N-representability conditions along a potential curve: starting from 7 electrons in 5 orbitals of the radical cation of acrylamide with its C3–O bond stretched to 1.35 Å

We compare three geometries.
A. C₃H₅NO⁺, the radical cation of acrylamide (SMILES C=CC(N)=O, with its heavy atoms numbered from the left), with its C3–O bond stretched from 1.20 to 1.35 Å.
B. C₃H₅NO⁺, the radical cation of acrylamide, with its C3–O bond stretched from 1.20 to 1.80 Å.
C. C₃H₅NO⁺, the radical cation of acrylamide, with its C3–O bond stretched from 1.20 to 2.55 Å.

We keep 7 electrons in 5 localized ROHF/6-31G orbitals of the doublet, and freeze the other 30. Filled in the mean field: 1 = s(O), 2 = p(O), 3 = σ(C3–O). Half filled: 4 = p′(O). Empty: 5 = σ*(C3–O).

H = Σ h_pq E_pq + ½ Σ (pq|rs)(E_pq E_rs − δ_qr E_ps), where E_pq = a_p†a_q + b_p†b_q, and a and b annihilate up and down electrons. Our bounds are for this finite model, defined by these rounded integrals, with h_pq = h_qp, (pq|rs) = (qp|rs) = (rs|pq) and all others zero. Repulsion integrals under 4 were replaced by their mean field. All energies are in millihartree. H leaves out the nuclear repulsion and the frozen electrons' energy, which change with the geometry, so only the gaps can be compared between geometries. Each integral is given at A/B/C.
h11 = −5218/−5291/−5175, h22 = −4724/−4665/−4539, h33 = −5120/−4068/−3230, h44 = −4776/−4739/−4596, h55 = −3657/−3554/−3268, h13 = −413/−303/−78, h15 = 42/67/50, h23 = −2/0/1, h34 = −3/1/0, h35 = 842/960/1069, h45 = 61/29/1
(11|11) = 881/825/804, (11|22) = 713/761/777, (11|33) = 572/540/456, (11|44) = 743/780/790, (11|55) = 542/539/504, (22|22) = 724/783/812, (22|33) = 635/538/438, (22|44) = 675/722/743, (22|55) = 573/527/481, (33|33) = 829/599/454, (33|44) = 636/544/443, (33|55) = 720/578/461, (44|44) = 774/822/840, (44|55) = 575/536/488, (55|55) = 682/591/490
(12|12) = 116/149/158, (13|13) = 27/63/63, (14|14) = 127/154/161, (15|15) = 48/72/80, (23|23) = 59/28/17, (24|24) = 35/40/41, (25|25) = 28/22/21, (34|34) = 50/27/17, (35|35) = 186/196/203, (45|45) = 29/23/22
(11|13) = −9/−18/−10, (11|15) = 64/37/10, (11|35) = −174/−217/−242, (11|45) = −14/−8/0, (22|13) = 38/25/0, (22|15) = −11/−10/−4, (22|35) = −153/−192/−223, (22|45) = −11/−7/0, (33|13) = 44/51/20, (33|15) = −71/−55/−26, (33|34) = 4/0/0, (33|35) = −81/−38/−9, (33|45) = −6/0/0, (44|13) = 40/25/0, (44|15) = −7/−10/−4, (44|35) = −174/−202/−228, (44|45) = −14/−8/0, (55|13) = 20/32/12, (55|15) = −55/−44/−19, (55|34) = 6/0/0, (55|35) = −35/−23/−32, (55|45) = −5/0/0
(12|23) = 47/24/5, (12|25) = −21/−15/−6, (13|15) = −26/−65/−71, (13|35) = −32/−12/4, (14|34) = 47/24/4, (14|45) = −25/−16/−6, (15|35) = −15/−10/−9, (23|25) = −25/−21/−19, (34|45) = −33/−23/−19, (35|45) = 7/4/0

We want one set of conditions that bounds the energy E of the lowest doublet well at all three geometries. Which are needed where? The variational 2-RDM (two-electron reduced density matrix) lower bound, or bootstrap, is a semidefinite program. Its unknowns are the one- and two-body moments (expectation values), and it minimizes ⟨H⟩ under conditions that the true state meets. The moments that it finds, the minimizer, need not be those of any state. They can be taken real, and averaged over spin rotations and the changes of orbitals' signs that leave H unchanged. For an open shell, averaging over rotations makes the program smaller but the bound weaker. We start with the sum rules ⟨N⟩ = 7, ⟨E_pq N⟩ = 7⟨E_pq⟩ and ⟨S²⟩ = ¾, and with ⟨O†O⟩ ≥ 0 for every O that removes two electrons (the P condition), adds two (Q) or moves one (G). At each step we try further conditions, going on to larger ones, up to a limit, if none gains much. We shortlist them by their results, and from that list keep the cheapest that lowers the largest gap at least half as much as the best.

For orbital 1, say, α1 = a1†a1, β1 = b1†b1, α1′ = 1 − α1, n1 = E11, m1 = 2 − n1, q1 = n1 − 1, S1 is its spin, and z1, s1 and d1 project on zero, single and double occupation. Numbers are computed in floating point unless they are called proved. Proved bounds are rounded outwards. Unproved energies and gains can be off by 1 in their last digit, as we round them so that they add up. Working uses the printed numbers, an expectation value given without working uses the unrounded moments, and a 0 may be a small number rounded.

The upper bounds come from trial states. Their main configurations are given as the number of electrons in each orbital, with their weights rounded down.
At A, the lowest doublet eigenvector is at −21313.938, with 22210 98.9%, 22012 0.71%, 22111 0.13%, 12112 0.09%, 02212 0.04%, 20212 0.02%.
At B, the lowest doublet eigenvector is at −19880.939, with 22210 94.3%, 22012 4.2%, 22111 0.84%, 12112 0.33%, 02212 0.10%, 20212 0.02%.
At C, the lowest doublet eigenvector is at −18575.846, with 22210 76.1%, 22012 15.8%, 22111 7.6%, 12112 0.23%, 12211 0.06%, 02212 0.04%.

Step 1. P, Q and G leave gaps of 1.427, 1.910 and 4.784.

We look at A. We show a few of the moments, rounded, in units of 10⁻⁵. We mostly pick ones that differ a lot from the trial state's, or that a test below depends on.
moment | meaning | trial state | minimizer
d5 | σ*(C3–O) doubly occupied | 886 | 976
m2 | holes in p(O) | 48 | 262
q4 | excess electrons in p′(O) | −2 | 310
s4 | p′(O) singly occupied | 99998 | 99687
E53 | an electron from σ(C3–O) to σ*(C3–O) | 654 | 773
E52² | a pair from p(O) to σ*(C3–O) | −3068 | −6038
E43E54 | electrons from σ(C3–O) to p′(O) and from p′(O) to σ*(C3–O) | 4401 | 6309
Against the trial state, the minimizer changes the terms of H that move no electrons by +1.32. Among the others, it saves most on moving an electron from σ(C3–O) to σ*(C3–O) (−1.29), then a pair from p(O) to σ*(C3–O) (−0.83), then a pair from s(O) to σ*(C3–O) (−0.48).

To find the numbered tests, we scan thousands of simple inequalities at the minimizer, and pick a few that it breaks, favouring short ones with a large estimated gain. For contrast, we sometimes add one that it meets.

Erdahl's T2 condition is ⟨O†O + OO†⟩ ≥ 0 for any sum O of products of a creator followed by two annihilators. The three-body terms cancel.
(1) This tests the amplitude for moving an electron from σ(C3–O) to σ*(C3–O) with the T2 operators u = b5†a3a5, v = b5†a1a5 and w = b4†a4a5, writing (u,v) for ⟨u†v + vu†⟩.
(u,u) = ⟨α3α5β5′ + α3′α5′β5⟩ = ⟨α5 − α3′α5 + α3′β5 − α5β5⟩ = 985 − 848 + 852 − 976 = 13
(v,v) = ⟨α1α5β5′ + α1′α5′β5⟩ = ⟨α5 − α1′α5 + α1′β5 − α5β5⟩ = 985 − 130 + 127 − 976 = 6
(w,w) = ⟨α4β4′α5 + α4′β4α5′⟩ = ⟨β4 − α4β4 + α4α5 − β4α5⟩ = 50155 − 312 + 595 − 570 = 49868
(u,v) = ⟨a3†a1α5 − a3†a1β5⟩ = 194 − 195 = −1
(u,w) = ⟨−a4†b5†b4a3⟩ = −2231
(v,w) = ⟨−a4†b5†b4a1⟩ = −785
For O = 20u + 8v + w, (O,O) = 400(13) + 64(6) + 49868 + 320(−1) + 40(−2231) + 16(−785) = −46668, which is impossible. The trial state gives 25280. Mixing in 46668/71948 ≈ 65% of the trial state would repair it, so alone it can close at most that much of the gap.

(2) Let T = S1 + S2 + S5, the spin of s(O), p(O) and σ*(C3–O), and X = s1 − s2 − s5. If just 1 is singly occupied, X = 1 and a spin is left over, so T² ≥ ¾. Otherwise X ≤ 0. So T² ≥ ¾X.
⟨T² − ¾X⟩ = ⟨(3/2) s2 + (3/2) s5 + 2 S1·S2 + 2 S1·S5 + 2 S2·S5⟩ = (3/2)(74) + (3/2)(17) + 2(−2) + 2(−5) + 2(0) = 122.5, so it holds. The trial state gives 243.

We look at B. The unit is now 10⁻⁴.
moment | meaning | trial state | minimizer
d5 | σ*(C3–O) doubly occupied | 475 | 518
s4 | p′(O) singly occupied | 9999 | 9932
S4·S5 | spin correlation of p′(O) and σ*(C3–O) | −53 | 8
E53 | an electron from σ(C3–O) to σ*(C3–O) | 145 | 165
E43E54 | electrons from σ(C3–O) to p′(O) and from p′(O) to σ*(C3–O) | 1244 | 1747
Against the trial state, the minimizer changes the terms of H that move no electrons by +3.98. Among the others, it saves most on moving an electron from σ(C3–O) to σ*(C3–O) (−3.24), then a pair from p(O) to σ*(C3–O) (−1.11).

(3) This tests the amplitude for moving an electron from σ(C3–O) to σ*(C3–O) with the T2 operators u = b5†a3a5 and v = b4†a4a5.
(u,u) = ⟨α3α5β5′ + α3′α5′β5⟩ = ⟨α5 − α3′α5 + α3′β5 − α5β5⟩ = 541 − 498 + 504 − 518 = 29
(v,v) = ⟨α4β4′α5 + α4′β4α5′⟩ = ⟨β4 − α4β4 + α4α5 − β4α5⟩ = 5033 − 67 + 293 − 288 = 4971
(u,v) = ⟨−a4†b5†b4a3⟩ = −614
For O = 10u + v, (O,O) = 100(29) + 4971 + 20(−614) = −4409, which is impossible. The trial state gives 1844.

We look at C.
moment | meaning | trial state | minimizer
m2 | holes in p(O) | 4 | 251
z3 | σ(C3–O) empty | 1583 | 1767
m3n5 | holes in σ(C3–O) times electrons in σ*(C3–O) | 7144 | 7490
S4·S5 | spin correlation of p′(O) and σ*(C3–O) | −324 | −79
E53² | a pair from σ(C3–O) to σ*(C3–O) | −6944 | −7435
Against the trial state, the minimizer changes the terms of H that move no electrons by +7.99. Among the others, it saves most on moving a pair from σ(C3–O) to σ*(C3–O) (−9.97).

(4) This tests the amplitude for moving an electron from σ(C3–O) to σ*(C3–O) with the T2 operators u = b3†a3a5, v = b4†a3a4 and w = b2†a2a3.
(u,u) = ⟨α3β3′α5 + α3′β3α5′⟩ = ⟨α3′ − α3′β3′ − α3′α5 + β3′α5⟩ = 1934 − 1767 − 1854 + 1891 = 204
(v,v) = ⟨α3α4β4′ + α3′α4′β4⟩ = ⟨α4 − α3′α4 + α3′β4 − α4β4⟩ = 5072 − 1047 + 876 − 144 = 4757
(w,w) = ⟨α2β2′α3 + α2′β2α3′⟩ = ⟨β2′ − α2′β2′ + α2′α3′ − β2′α3′⟩ = 125 − 18 + 1 − 19 = 89
(u,v) = ⟨−a5†b4†b3a4⟩ = −1446
(u,w) = ⟨a5†b2†b3a2⟩ = 23
(v,w) = ⟨a2†b4†b2a4⟩ = −12
For O = 7u + 2v − w, (O,O) = 49(204) + 4(4757) + 89 + 28(−1446) − 14(23) − 4(−12) = −11649, which is impossible. The trial state gives 4079. So alone it can close at most 11649/15728 ≈ 74% of the gap.

T1 is like T2, but for products of three annihilators.
(5) This tests the amplitude for moving an electron from σ(C3–O) to σ*(C3–O) with the T1 operators u = a3b4a5, v = a3b3a4 and w = a4a5b5.
(u,u) = ⟨α3β4α5 + α3′β4′α5′⟩ = ⟨α3′ − α3′β4 − α3′α5 + β4α5⟩ = 237
(v,v) = ⟨α3β3α4 + α3′β3′α4′⟩ = ⟨α4 + α3′β3′ − α3′α4 − β3′α4⟩ = 4916
(w,w) = ⟨α4α5β5 + α4′α5′β5′⟩ = ⟨1 − α4 − α5 − β5 + α4α5 + α4β5 + α5β5⟩ = 4770
(u,v) = ⟨a5†b4†b3a4⟩ = 1446
(u,w) = ⟨−a4†b5†b4a3⟩ = −1446
(v,w) = ⟨a5†b5†b3a3⟩ = −3718
For O = 6u − v + w, (O,O) = 36(237) + 4916 + 4770 − 12(1446) + 12(−1446) − 2(−3718) = −9050, which is impossible. The trial state gives 496.

T2′ extends T2 by letting each of its two squares add its own single annihilators, on any of the same orbitals, to O. Braces limit O to some orbitals. Three sets in braces give the orbitals for each of O's three factors. Doublet or quartet limits O to that spin. We can ask that a few orbitals have a positive reduced density matrix, with only the electron numbers and spins that the other orbitals can complete. Its higher moments are new unknowns, shared with any other condition on those orbitals.
A condition's cost is its number of Lagrange multipliers: one for an equation or inequality, and r(r + 1)/2 for each spin block with r rows, which makes 1000 for P, Q and G. Its gain is the rise in the bound when we add it and solve again.
To search for good orbitals for a type of condition, we estimate the gains of many choices at one geometry, solve with up to three of the most promising, and list the best at that geometry. Other candidates may just take the orbitals of a numbered test. In all we solve with 16 conditions, and list 10.
condition | cost | gain at A | gain at B | gain at C | largest gap
(1) alone | 1 | 0.488 | 0.039 | 0.000 | 4.784
(4) alone | 1 | 0.000 | 0.000 | 1.995 | 2.789
(4) with any coefficients | 6 | 0.010 | 0.107 | 2.703 | 2.081
quartet T1 on {1,2,3,4} | 10 | 0.000 | 0.000 | 0.000 | 4.784
doublet T1 on {4}{3,5}{3,5} | 10 | 0.223 | 0.317 | 0.837 | 3.947
T1 on {4}{3,5}{3,5} | 11 | 0.223 | 0.357 | 1.072 | 3.712
T1 on {3,4,5} | 37 | 0.226 | 0.375 | 1.314 | 3.470
T2 on {4,5}†{5}{3,4} | 46 | 0.354 | 0.539 | 0.759 | 4.025
density matrix of {3,4,5} | 70 | 0.902 | 1.498 | 3.753 | 1.031
T2′ on {3,4} | 81 | 0.000 | 0.000 | 0.009 | 4.775
We keep (4) alone, and the gaps become 1.427, 1.910 and 2.789.

Step 2. The largest gap is at C.
moment | meaning | trial state | minimizer
m2 | holes in p(O) | 4 | 2252
s4 | p′(O) singly occupied | 10000 | 7861
S4·S5 | spin correlation of p′(O) and σ*(C3–O) | −324 | 214
E53 | an electron from σ(C3–O) to σ*(C3–O) | −179 | −197
E52E23 | electrons from p(O) to σ*(C3–O) and from σ(C3–O) to p(O) | 0 | 1744

(6) This tests the amplitude for moving an electron from σ(C3–O) to σ*(C3–O) with the T2 operators u = b3†a3a5, v = b2†a2a3 and w = b4†a3a4.
(u,u) = ⟨α3β3′α5 + α3′β3α5′⟩ = ⟨α3′ − α3′β3′ − α3′α5 + β3′α5⟩ = 1912 − 1625 − 1782 + 1846 = 351
(v,v) = ⟨α2β2′α3 + α2′β2α3′⟩ = ⟨β2′ − α2′β2′ + α2′α3′ − β2′α3′⟩ = 1126 − 17 + 114 − 393 = 830
(w,w) = ⟨α3α4β4′ + α3′α4′β4⟩ = ⟨α4 − α3′α4 + α3′β4 − α4β4⟩ = 6063 − 1160 + 1182 − 2133 = 3952
(u,v) = ⟨a5†b2†b3a2⟩ = 585
(u,w) = ⟨−a5†b4†b3a4⟩ = −918
(v,w) = ⟨a2†b4†b2a4⟩ = −18
For O = 3u − 2v + w, (O,O) = 9(351) + 4(830) + 3952 − 12(585) + 6(−918) − 4(−18) = −2025, which is impossible. The trial state gives 770. So alone it can close at most 2025/2795 ≈ 72% of the gap.

(7) The spin of p′(O) can couple to σ*(C3–O) only while that holds one electron, and S4·S5 is −¾ in a singlet and ¼ in a triplet. So S4·S5 ≤ ¼ s5.
⟨¼ s5 − S4·S5⟩ = ¼(357) − 214 ≈ −125, which is impossible. The trial state gives 517.

We solve with 11 conditions, and list 7.
condition | cost | gain at A | gain at B | gain at C | largest gap
(6) alone | 1 | 0.000 | 0.000 | 0.464 | 2.325
density matrix of {4,5} | 14 | 0.007 | 0.012 | 0.073 | 2.716
(7) for every choice of orbitals | 20 | 0.001 | 0.000 | 0.029 | 2.760
doublet T1 on {4}{3,5}{1,3,5} | 36 | 0.381 | 0.389 | 0.699 | 2.090
T1 on {3,4,5} | 37 | 0.226 | 0.375 | 0.721 | 2.068
quartet T1 | 55 | 0.000 | 0.000 | 0.041 | 2.748
T2′ on {3,5} | 81 | 0.003 | 0.072 | 0.056 | 2.733
We keep (6) alone, and the gaps become 1.427, 1.910 and 2.325.

Step 3. The largest gap is at C.
moment | meaning | trial state | minimizer
m2 | holes in p(O) | 4 | 666
s4 | p′(O) singly occupied | 10000 | 9349
z3 | σ(C3–O) empty | 1583 | 1559
E53 | an electron from σ(C3–O) to σ*(C3–O) | −179 | −152
E52E23 | electrons from p(O) to σ*(C3–O) and from σ(C3–O) to p(O) | 0 | 319

(8) X = β1′ + α3′ + β3′ − β5 takes integer values, so X(X − 1) ≥ 0.
⟨½X(X − 1)⟩ = ⟨β5 + β1′α3′ + β1′β3′ − β1′β5 + α3′β3′ − α3′β5 − β3′β5⟩ = −12, which is impossible. The trial state gives 2.8. So alone it can close at most 12/14.8 ≈ 81% of the gap.

(9) This tests the amplitude for moving an electron from σ(C3–O) to σ*(C3–O) with the T2 operators u = b5†a3a5, v = b2†a2a5 and w = b4†a4a5.
(u,u) = ⟨α3α5β5′ + α3′α5′β5⟩ = ⟨α5 − α3′α5 + α3′β5 − α5β5⟩ = 2000 − 1721 + 1843 − 1648 = 474
(v,v) = ⟨α2β2′α5 + α2′β2α5′⟩ = ⟨α2′ − α2′β2′ − α2′α5 + β2′α5⟩ = 333 − 19 − 73 + 39 = 280
(w,w) = ⟨α4β4′α5 + α4′β4α5′⟩ = ⟨β4 − α4β4 + α4α5 − β4α5⟩ = 5323 − 649 + 947 − 1122 = 4499
(u,v) = ⟨−a2†b5†b2a3⟩ = −105
(u,w) = ⟨−a4†b5†b4a3⟩ = −1516
(v,w) = ⟨−a2†b4†b2a4⟩ = 1
For O = 3u + v + w, (O,O) = 9(474) + 280 + 4499 + 6(−105) + 6(−1516) + 2(1) = −679, which is impossible. The trial state gives 773. So alone it can close at most 679/1452 ≈ 47% of the gap.

We solve with 22 conditions, and list 10.
condition | cost | gain at A | gain at B | gain at C | largest gap
(9) alone | 1 | 0.000 | 0.000 | 0.206 | 2.119
(8) alone | 1 | 0.000 | 0.000 | 0.025 | 2.300
quartet T1 on {1,2,3,4} | 10 | 0.000 | 0.000 | 0.000 | 2.325
T1 on {3,4,5} | 37 | 0.226 | 0.375 | 0.264 | 2.061
(9) for every choice of orbitals | 60 | 0.000 | 0.000 | 0.324 | 2.001
density matrix of {3,4,5} | 70 | 0.902 | 1.498 | 1.581 | 0.744
T2′ on {3,5} | 81 | 0.003 | 0.072 | 0.044 | 2.281
T2 on {3,5}†{3,4}{4,5} | 126 | 0.659 | 1.245 | 0.265 | 2.060
density matrices of {1,3,4} and {3,4,5} | 140 | 0.982 | 1.555 | 1.639 | 0.686
T1 on {2,3,4,5} | 220 | 0.231 | 0.457 | 0.382 | 1.943
We keep the density matrix of {3,4,5}, and the gaps become 0.525, 0.412 and 0.744.

Step 4. The largest gap is at C. The unit is now 10⁻⁵.
moment | meaning | trial state | minimizer
m2 | holes in p(O) | 40 | 29099
m3 | holes in σ(C3–O) | 39546 | 38625
s4 | p′(O) singly occupied | 99998 | 71358
m1n5 | holes in s(O) times electrons in σ*(C3–O) | 720 | 811
E53² | a pair from σ(C3–O) to σ*(C3–O) | −69441 | −70542

(10) X = α5 + β5 − β1′ − α3′ − β3′ takes integer values, so X(X − 1) ≥ 0.
⟨½X(X − 1)⟩ = ⟨β1′ + α3′ + β3′ + β1′α3′ + β1′β3′ − β1′α5 − β1′β5 + α3′β3′ − α3′α5 − β3′α5 − α3′β5 − β3′β5 + α5β5⟩ = 215 + 19312 + 19312 + 125 + 4 − 196 − 210 + 16160 − 17374 − 18321 − 18321 − 17374 + 16645 = −23, which is impossible. The trial state gives 15.5. So alone it can close at most 23/38.5 ≈ 60% of the gap.

We solve with 16 conditions, and list 8.
condition | cost | gain at A | gain at B | gain at C | largest gap
(10) alone | 1 | 0.000 | 0.000 | 0.004 | 0.740
(10) for every choice of orbitals | 30 | 0.000 | 0.000 | 0.004 | 0.740
T1 on {1,3,5} | 37 | 0.021 | 0.002 | 0.009 | 0.735
quartet T1 | 55 | 0.000 | 0.000 | 0.000 | 0.744
density matrix of {1,3,5} | 70 | 0.153 | 0.067 | 0.034 | 0.710
T2′ on {1,2} | 81 | 0.000 | 0.000 | 0.000 | 0.744
density matrices of {1,3,5} and {2,3,4} | 140 | 0.395 | 0.232 | 0.277 | 0.467
T1 on {1,2,3,5} | 220 | 0.183 | 0.134 | 0.130 | 0.614
We keep the density matrices of {1,3,5} and {2,3,4}, and the gaps become 0.130, 0.180 and 0.467.

The non-parallelity error, the largest gap less the smallest, has gone from 3.357 to 0.337. For comparison, P, Q and G would leave 0.589, 0.751 and 2.736 with all of T1 at a cost of 875, or 0.000, 0.000 and 0.003 with all of T2′ at a cost of 10455.

For the member of the multiplet with Sz = S, which S₊ annihilates, instead of the average over rotations, P, Q and G alone would cost 2795 and leave an energy gap of 0.000 at A, 0.000 at B and 0.005 at C.

For the conditions that we kept, the Lagrange multipliers write H as a constant plus terms with nonnegative expectation values (a sum-of-squares certificate, too long to print). Rounding them and the trial states, checking in exact arithmetic and rounding the result outwards proves −21314.069 ≤ E(A) ≤ −21313.938, −19881.120 ≤ E(B) ≤ −19880.939 and −18576.313 ≤ E(C) ≤ −18575.846.
Evaluating the certificate in the trial state shows where the remaining gap at C is, rounded so as to add up: 0.088 in Q, 0.084 in G, 0.188 in (4), 0.032 in the density matrix of {3,4,5} and 0.075 in the density matrices of {1,3,5} and {2,3,4}. The other conditions have under 0.001 each.